Weighted clusters for the mixed-field Ising antiferromagnet on the Shastry–Sutherland lattice with centred squares, J = (1, 1, 1), g = 6, h = 1.2

Spins 1/2 with Pauli matrices X, Y, Z sit on the infinite Shastry–Sutherland lattice with centred squares. Its 2D cell has six sites (A1 to A4, B1, B2), and A2(0,−1) is A2 shifted by (0,−1) cells. Each cell's 18 bonds form three symmetry classes:
class 1, J₁ = 1: A1–A2, A1–A2(0,−1), A1–A3, A1–A3(−1,0), A2–A4, A2–A4(−1,0), A3–A4, A3–A4(0,−1) (making a connected net)
class 2, J₂ = 1: A1–A4(−1,0), A2–A3(0,1) (making dimers)
class 3, J₃ = 1: A1–B1, A1–B2, A2–B1(0,1), A2–B2, A3–B1(1,0), A3–B2, A4–B1(1,1), A4–B2 (spokes, making a connected net)
H = Σ J ZᵢZⱼ − h Σ Xᵢ − g Σ Zᵢ counts each bond once, with g = 6 and h = 1.2. Bound the ground-state energy per site, e.

Bounds are rounded outwards (lower ones down, upper ones up). Gaps and percentages come from the printed numbers.

Let z₁, z₂, z₃ be the means of ⟨ZZ⟩ over each class, x(A), x(B) those of ⟨X⟩ over each letter's sites and m(A), m(B) those of ⟨Z⟩ over each letter's sites. Then e = (4/3)z₁ + (1/3)z₂ + (4/3)z₃ − 0.8 x(A) − 0.4 x(B) − 4m(A) − 2m(B). A site's X term anticommutes with its half of its bonds plus its Z term, of norm 9.5 at an A site and 8 at a B site. Their squares add, so e ≥ −(2/3)√(1.2² + 9.5²) − (1/3)√(1.2² + 8²) ≥ −9.0802.

Any state bounds e from above. These repeat a unit along the given cell vectors, perhaps with commuting or disjoint gates on top, so that interval arithmetic can evaluate them on the infinite lattice.
optimized unit | repeated by | e ≤
18 unentangled spins | (1,0) (0,3) | −3.7355
six spins with 18 commuting gates exp(−iθSᶻSᶻ), one a bond, in local axes | (1,0) (0,1) | −3.7783
one 16-site and one 8-site cluster | (2,0) (0,2) | −3.7647
one 14-site and one 10-site cluster joined by five 4-site gates | (2,−2) (1,1) | −3.7884

For Anderson's cluster bound, spread one cell's total couplings, 8 for z₁, 2 for z₂, 8 for z₃, −4.8 for x(A), −2.4 for x(B), −24 for m(A) and −12 for m(B), over the matching terms in a cluster, to make an operator W. Averaged over its symmetry copies, ⟨W⟩ = 6e in the ground state, so e ≥ λ/6 for its lowest eigenvalue λ. The weights can be tuned, and other terms added with weights that cancel over equivalent places, since neither changes that average. These are five of 35 clusters tried with tuned weights, each the best trade-off of bound and simplicity in its size range, except III, picked as a weaker contrast:
I, a triangle with three of its nine neighbours: A1, A2, B2, A4, A4(−1,0), A3(0,1)
II, A1 with its seven neighbours: A1, A4(−1,0), A2, A3(−1,0), B1, B2, A3, A2(0,−1)
III, a class-2 bond with eight of its ten neighbours: A1, A4(−1,0), A3, A2(−1,0), A2(0,−1), A3(−1,1), B1, B2, B1(0,1), B2(−1,0)
IV, A1 with its seven neighbours and three further sites: A1, A4(−1,0), A3, A2(0,−1), A4(0,−1), B1, B2, A2, A3(−1,0), A4, A4(−1,−1)
V, a class-1 square with eight of its 13 neighbours: A1, A2, A4, A3, A1(1,0), A2(0,−1), A3(0,1), A4(−1,0), B1, B1(1,0), B1(0,1), B1(1,1)

The table has certified lower bounds on e, with the number of free weights in brackets. The gap is from a row's best bound to the best trial state's energy, relative to that energy's magnitude, 3.7884.
cluster | sites | bonds by class | equal weights | tuned weights | added pair terms | added three-site terms | gap | seconds
I | 6 | 4+2+3 | −4.7808 | −3.8570 (14) | −3.8462 (50) | −3.8454 (132) | 1.5% | 0.9
II | 8 | 6+2+6 | −4.8238 | −3.8388 (11) | −3.8304 (37) | −3.8293 (107) | 1.1% | 4
III | 10 | 4+3+8 | −4.5082 | −3.8810 (4) | −3.8640 (20) | −3.8631 (48) | 2.0% | 2
IV | 11 | 12+2+8 | −4.3360 | −3.8296 (19) | −3.8170 (96) | not run | 0.75% | 25
V | 12 | 8+4+8 | −4.2102 | −3.8429 (4) | −3.8346 (24) | not run | 1.2% | 13
On IV, tuned weights close 92% of the gap from −4.3360 and added pair terms 2.3%. The 8 sites of II beat the 10 of III by 0.0338.

Number the sites of II from 1 to 8. Each row's terms share its weight evenly.
for | terms | equal weight | mean in a ground state of that W | tuned weight
z₁ | 1–3, 1–4 | 8/3 | −0.945 | 3.48
z₁ | 1–7, 1–8 | 8/3 | −0.952 | 2.71
z₁ | 2–3, 2–4 | 8/3 | 0.908 | 1.81
z₂ | 1–2 | 1 | −0.934 | 1.8
z₂ | 7–8 | 1 | 0.934 | 0.2
z₃ | 1–5, 1–6 | 8/3 | −0.954 | 3.87
z₃ | 3–6, 4–5 | 8/3 | 0.929 | 2.22
z₃ | 5–8, 6–7 | 8/3 | 0.936 | 1.91
x(A) | 1 | −0.8 | 0.174 | −3.07
x(A) | 2 | −0.8 | 0.318 | −0.52
x(A) | 3, 4 | −1.6 | 0.283 | −1.21
x(A) | 7, 8 | −1.6 | 0.256 | 0
x(B) | 5, 6 | −2.4 | 0.247 | −2.4
m(A) | 1 | −4 | −0.984 | −11
m(A) | 2 | −4 | 0.948 | −2.66
m(A) | 3, 4 | −8 | 0.959 | −6.45
m(A) | 7, 8 | −8 | 0.967 | −3.89
m(B) | 5, 6 | −12 | 0.969 | −12
Equal weights let m(A) be −0.984 on site 1 but 0.967 on the equivalent site 7. Tuning gives these two terms the weights −11 and −1.9, and both means become 0.491 in a mixture of the tuned W's lowest states. With these rounded weights, interval Cholesky factorization proves W ≥ −23.0360, so e ≥ −3.8394. The table's −3.8388 comes from a separate certificate, with the weights tuned to seven decimals.

That optimum still tells apart operators that the lattice makes equivalent. Added terms equalize the set below, the best of up to four tried, using two of the 26 further free weights.
added terms | mean beforehand | weight
Y₁Y₃, Y₁Y₄ | 0.147 | −0.75
Y₁Y₇, Y₁Y₈ | 0.162 | 0.12
Y₂Y₃, Y₂Y₄ | 0.243 | 0.63
The 18 earlier weights are now 2.23, 3.38, 2.39, 1.71, 0.29, 3.85, 2.14, 2.01, −2.92, −0.78, −1.04, −0.06, −2.4, −10.48, −3.17, −5.8, −4.55, −12. With this rounding, W ≥ −22.9964, so e ≥ −3.8328, a gain of 0.0066. The table's −3.8304 comes from a separate certificate, with all 37 free weights tuned to seven decimals.

The best lower bound is the table's entry for IV with added pair terms, whose certificate isn't printed. So −3.8170 ≤ e ≤ −3.7884, which is 0.0529 to 0.0815 below the unentangled state's −3.7355. Diagonalizing 12 sites with periods (1,1) (1,−1) gives an uncertified −3.7973.
uncertified mean | optimum of cluster IV | best trial state | difference × coefficient in e
z₁ | 0.1038 | 0.2079 | 0.1388
z₂ | 0.1390 | 0.2229 | 0.0280
z₃ | 0.4747 | 0.5124 | 0.0503
x(A) | 0.7123 | 0.7474 | −0.0281
x(B) | 0.3141 | 0.3241 | −0.0040
m(A) | 0.5120 | 0.5525 | −0.1620
m(B) | 0.9455 | 0.9427 | 0.0056
The last column adds up to 0.0286, which is cluster IV's gap.

Retuning cluster IV, without added terms, at other values of g gives these bounds, beside some of its uncertified means:
g | e ≥ | m(A) | m(B)
0 | −1.6737 | 0.00 | 0.00
2 | −1.9844 | 0.11 | 0.62
4 | −2.7301 | 0.27 | 0.86
8 | −5.3524 | 0.81 | 0.97
10 | −7.1868 | 0.94 | 0.98
14 | −11.0916 | 0.99 | 0.99
Used as a trial state at another g, the original ground state has energy e + (−(2/3)m(A) − (1/3)m(B))(g − 6), which can't be below that row's bound. Since e ≤ −3.7884, g = 8 gives (2/3)m(A) + (1/3)m(B) ≤ (−5.3524 + 3.7884)/(−2) ≤ 0.782 and g = 4 gives (2/3)m(A) + (1/3)m(B) ≥ (−2.7301 + 3.7884)/2 ≥ 0.529.